Freezing one spin at a time: a lower bound for a C₁₄H₁₄ dication with one hexagon in the Hubbard model

The neutral parent is C₁₄H₁₄, with the SMILES [CH2]C(=C)C=CC1=CC=C([CH2])C(=C)C1=C. Its 14 carbons, numbered in that order, have one π orbital each, and the 14 bonds are 1–2–3, 4–5–…–10, 11–12, 13–14, 2–4, 6–13, 9–11 and 11–13. The Hamiltonian is H = −t Σ hᵢⱼ + U Σ nᵢ↑nᵢ↓, where hᵢⱼ = Σσ (c†ᵢσ cⱼσ + h.c.) hops along a bond. Here t = 1 and U = 3, so energies are in units of t.

We bound E₀, the lowest energy of this finite lattice model with 12 π electrons, from below using only 14×14 matrices.

Bounds are rounded outwards (lower ones down, upper ones up), unless marked “about”. Gaps and percentages come from the printed numbers.

The Hückel levels are ±2.342, ±1.895, ±1.527, ±1.336, ±0.755, ±0.485 and 0 (twice), so 12 free electrons close a shell below a gap of 0.485. Minimizing the one-body part and the interaction separately gives about −16.68. From above, the best determinant found, which breaks spin symmetry with |n↑ − n↓| up to 0.81, gives −9.571 and a matrix-product state of bond dimension 200 gives E₀ ≤ −10.872, a correlation energy of 1.301.

Every multiplet has a state with six electrons of each spin. Write H = H↑ + H↓, where H↑ has the up spins' one-body terms and half of the interaction. The down electrons don't move in H↑ (a Falicov–Kimball model), so its minimum is found by freezing them on six atoms, raising those by 1.5, and filling the lowest six levels. H↓ has the same minimum. There are 3,003 patterns, in 2,211 symmetry classes, and all were bounded in interval arithmetic in 0.2 s. These are the lowest eight and the highest two. A bond is cut if just one of its ends holds a frozen electron.

frozen on | equivalent patterns | bonds cut | moving electrons there | energy ≥
{1, 3, 4, 8, 10, 14} | 1 | 8 | 0.88 | −6.2530
{1, 3, 4, 6, 10, 14} | 1 | 9 | 0.92 | −6.2178
{1, 3, 6, 8, 10, 14} | 1 | 9 | 0.94 | −6.1962
{1, 3, 4, 10, 11, 14} | 1 | 9 | 0.92 | −6.1838
{1, 3, 8, 10, 11, 14} | 1 | 9 | 0.93 | −6.1657
{1, 3, 4, 8, 10, 12} | 1 | 8 | 0.93 | −6.1334
{1, 3, 6, 10, 11, 14} | 1 | 10 | 0.97 | −6.1284
{1, 3, 4, 6, 8, 10} | 1 | 10 | 1.01 | −6.1264
{2, 6, 7, 8, 9, 13} | 1 | 8 | 1.19 | −4.9562
{6, 7, 8, 9, 11, 13} | 1 | 4 | 1.18 | −4.9494

With {1, 3, 4, 8, 10, 14} frozen, the filled levels are −2.196, −1.549, −1.160, −0.863, −0.323 and −0.163, and the next is 1.056. Before rounding, the filled levels add up to the table's first energy, so E₀ ≥ 2×(−6.2530) = −12.5060. That closes 72% of the distance from −16.68 to the upper bound and leaves 126% of the correlation energy.

Nothing yet makes the frozen and the moving electrons share one density, as the two spins do at Sᶻ = 0 in any multiplet. Adding Σ wᵢ(nᵢ↑ − nᵢ↓) to H↑ and subtracting it from H↓ leaves H unchanged, and keeps the halves mirror images. A moving electron now pays wᵢ and a frozen one −wᵢ. The table gives mean densities per spin and atom for the pattern above, each rounded on its own, and tuned values of w, with w₁ = 0.

equivalent atoms | frozen | moving | trial state | w
1, 3 | 1 | 0.11 | 0.48 | 0
2 | 0 | 0.71 | 0.47 | 0.22
4 | 1 | 0.20 | 0.42 | 0.13
5 | 0 | 0.72 | 0.44 | 0.17
6 | 0 | 0.46 | 0.41 | 0.18
7 | 0 | 0.70 | 0.43 | 0.17
8 | 1 | 0.21 | 0.42 | 0.15
9 | 0 | 0.69 | 0.42 | 0.22
10 | 1 | 0.13 | 0.40 | 0.04
11 | 0 | 0.48 | 0.41 | 0.2
12 | 0 | 0.72 | 0.39 | 0.04
13 | 0 | 0.66 | 0.43 | 0.22
14 | 1 | 0.13 | 0.40 | 0.07

lowest patterns now | bonds cut | filled levels' sum ≥ | Σw over the pattern | energy ≥
{1, 4, 6, 8, 9, 13} | 10 | −4.8638 | 0.9 | −5.7638
{1, 5, 6, 8, 11, 14} | 10 | −4.9890 | 0.77 | −5.7590
{2, 8, 10, 11, 12, 14} | 9 | −5.0383 | 0.72 | −5.7583
{1, 2, 5, 6, 8, 11} | 10 | −4.8382 | 0.92 | −5.7582
{1, 2, 5, 6, 8, 14} | 8 | −4.9676 | 0.79 | −5.7576
{1, 3, 4, 5, 7, 13} | 9 | −5.0674 | 0.69 | −5.7574

So E₀ ≥ 2×(−5.7638) = −11.5276, and the gap shrinks by 60%, to 50% of the correlation energy. For other U and electron numbers N the same steps give:

U | N | a lowest pattern at w = 0 | bonds cut | E₀ ≥ | with tuned w | E₀ ≤ (determinant)
−4 | 12 | {2, 5, 7, 9, 12, 13} | 14 | −33.097 | −32.629 | −30.440
0.5 | 12 | {1, 3, 4, 8, 10, 14} | 8 | −15.707 | −15.438 | −15.341
2 | 12 | {1, 3, 4, 8, 10, 14} | 8 | −13.518 | −12.717 | −11.522
4 | 12 | {1, 3, 4, 8, 10, 14} | 8 | −11.729 | −10.621 | −8.112
8 | 12 | {1, 3, 4, 8, 10, 14} | 8 | −9.899 | −8.698 | −5.501
16 | 12 | {1, 3, 4, 8, 10, 14} | 8 | −8.521 | −7.649 | −4.463
3 | 10 | {1, 3, 10, 12, 14} | 5 | −13.725 | −12.154 | −10.435
3 | 14 | {1, 3, 5, 7, 9, 12, 13} | 13 | −10.168 | −10.168 | −8.073